Temple and Schur bounds for Cu₆ as a fan of 4 triangles

All 6 sites are Cu²⁺ (s = 1/2). H = Σ J Sᵢ·Sⱼ over 9 bonds (model values, cm⁻¹):
J = 30 on 1–2, 2–3, 3–4, 4–5
J = 10 on 1–6, 3–6, 4–6, 5–6
J = 9 on 2–6
Bound E(S), the lowest energy of total spin S, and find the ground state's spin.

Bounds are rounded outwards (lower ones down, upper ones up), and the squared elements w and the terms of Schur's sum are rounded up. Errors and differences come from the printed numbers.

With S(…) summing spins, H is H₀ = 30 S(1,3)·S₂ + 30 S₄·S₅ + 10 S(1…5)·S₆ plus V = −S₂·S₆ + 30 S₃·S₄. If S(1,3), S(1,2,3), S(4,5) and S(1…5) have spins a, b, c and d, H₀ has Kambe's levels ε = −15 a(a+1) + 15 b(b+1) + 15 c(c+1) − 5 d(d+1) + 5 S(S+1) − 37.5. Piece by piece,
  −S₂·S₆ ≥ −(1/2)×(1/2) = −0.25
  30 S₃·S₄ ≥ −30×(1/2)×(1/2 + 1) = −22.5
So V ≥ −0.25 − 22.5 = −22.75.

By Weyl, a sector's nth level is at least its nth ε − 22.75; ρ is this bound for n = 2. Its first Kambe state has ⟨H⟩ = η ≥ E, where each bond of V adds J × projection factors × the dot product of the groups it joins. V's squared elements w to other states follow from 6j symbols, and only nonzero ones are listed. Temple gives E ≥ η − Σw/(ρ − η) if η < ρ. The Schur complement gives E ≥ L if L < ρ and Σ w/(ε − 22.75 − L) ≤ η − L.

S = 0, 5 multiplets: (a, b, c, d) = (1, 1/2, 0, 1/2) at ε = −60, (0, 1/2, 0, 1/2) at −30, (1, 1/2, 1, 1/2) at −30, (0, 1/2, 1, 1/2) at 0, …
  η = −60 − 1×(−1/3)×(−3/4) + 0 = −60.25, and ρ = −52.75.
  To (1, 1/2, 1, 1/2) at −30: w = 30²×1/12 = 75
  To (0, 1/2, 1, 1/2) at 0: w = 30²×1/16 = 56.25
  To (1, 3/2, 1, 1/2) at 15: w = 30²×1/24 = 37.5
  Temple: E ≥ −60.25 − 168.75/7.5 ≥ −82.75.
  Schur: L = −67.3 works, as 75/14.55 + 56.25/44.55 + 37.5/59.55 ≤ 5.155 + 1.263 + 0.63 = 7.048 ≤ 7.05.

S = 1, 9 multiplets: (a, b, c, d) = (1, 1/2, 0, 1/2) at ε = −50, (1, 1/2, 1, 3/2) at −35, (0, 1/2, 0, 1/2) at −20, (1, 1/2, 1, 1/2) at −20, …
  η = −50 − 1×(−1/3)×(1/4) + 0 = −599/12, between −49.917 and −49.916, and ρ = −57.75.
  To (1, 1/2, 1, 1/2) at −20: w = 30²×1/12 = 75
  To (1, 3/2, 0, 3/2) at −20: w < 0.2223
  To (0, 1/2, 1, 1/2) at 10: w = 30²×1/16 = 56.25
  To (1, 3/2, 1, 1/2) at 25: w = 30²×1/24 = 37.5
  Temple fails, as η ≥ ρ.
  Schur: L = −57.76 works, as 75/15.01 + 0.2223/15.01 + 56.25/45.01 + 37.5/60.01 ≤ 4.997 + 0.015 + 1.25 + 0.625 = 6.887 ≤ 7.843. Only L < ρ stops L from rising, although V doesn't couple the first state to the second.

Diagonalization certifies −65.559 ≤ E(0) ≤ −65.558. Errors from that upper end, relative to η − E ≈ −60.25 + 65.558 = 5.308, with Schur and Ritz keeping the lowest Kambe states exactly:
  Weyl: ≥ −82.75 (324%)
  Temple: ≥ −82.75 (324%)
  1 state: ≥ −67.3 (33%), ≤ −60.25 (100%)
  3 states: ≥ −66.28 (14%), ≤ −63.64 (36%)
  4 states: ≥ −65.623 (1.2%), ≤ −65.24 (6.0%)

For other spins Weyl gives E(2) ≥ −37.75 from (1, 1/2, 1, 3/2), E(3) ≥ 12.25 from (1, 3/2, 1, 5/2). So S = 0 is lowest, by between −57.76 + 65.558 = 7.798 and −49.916 + 65.559 = 15.643 cm⁻¹.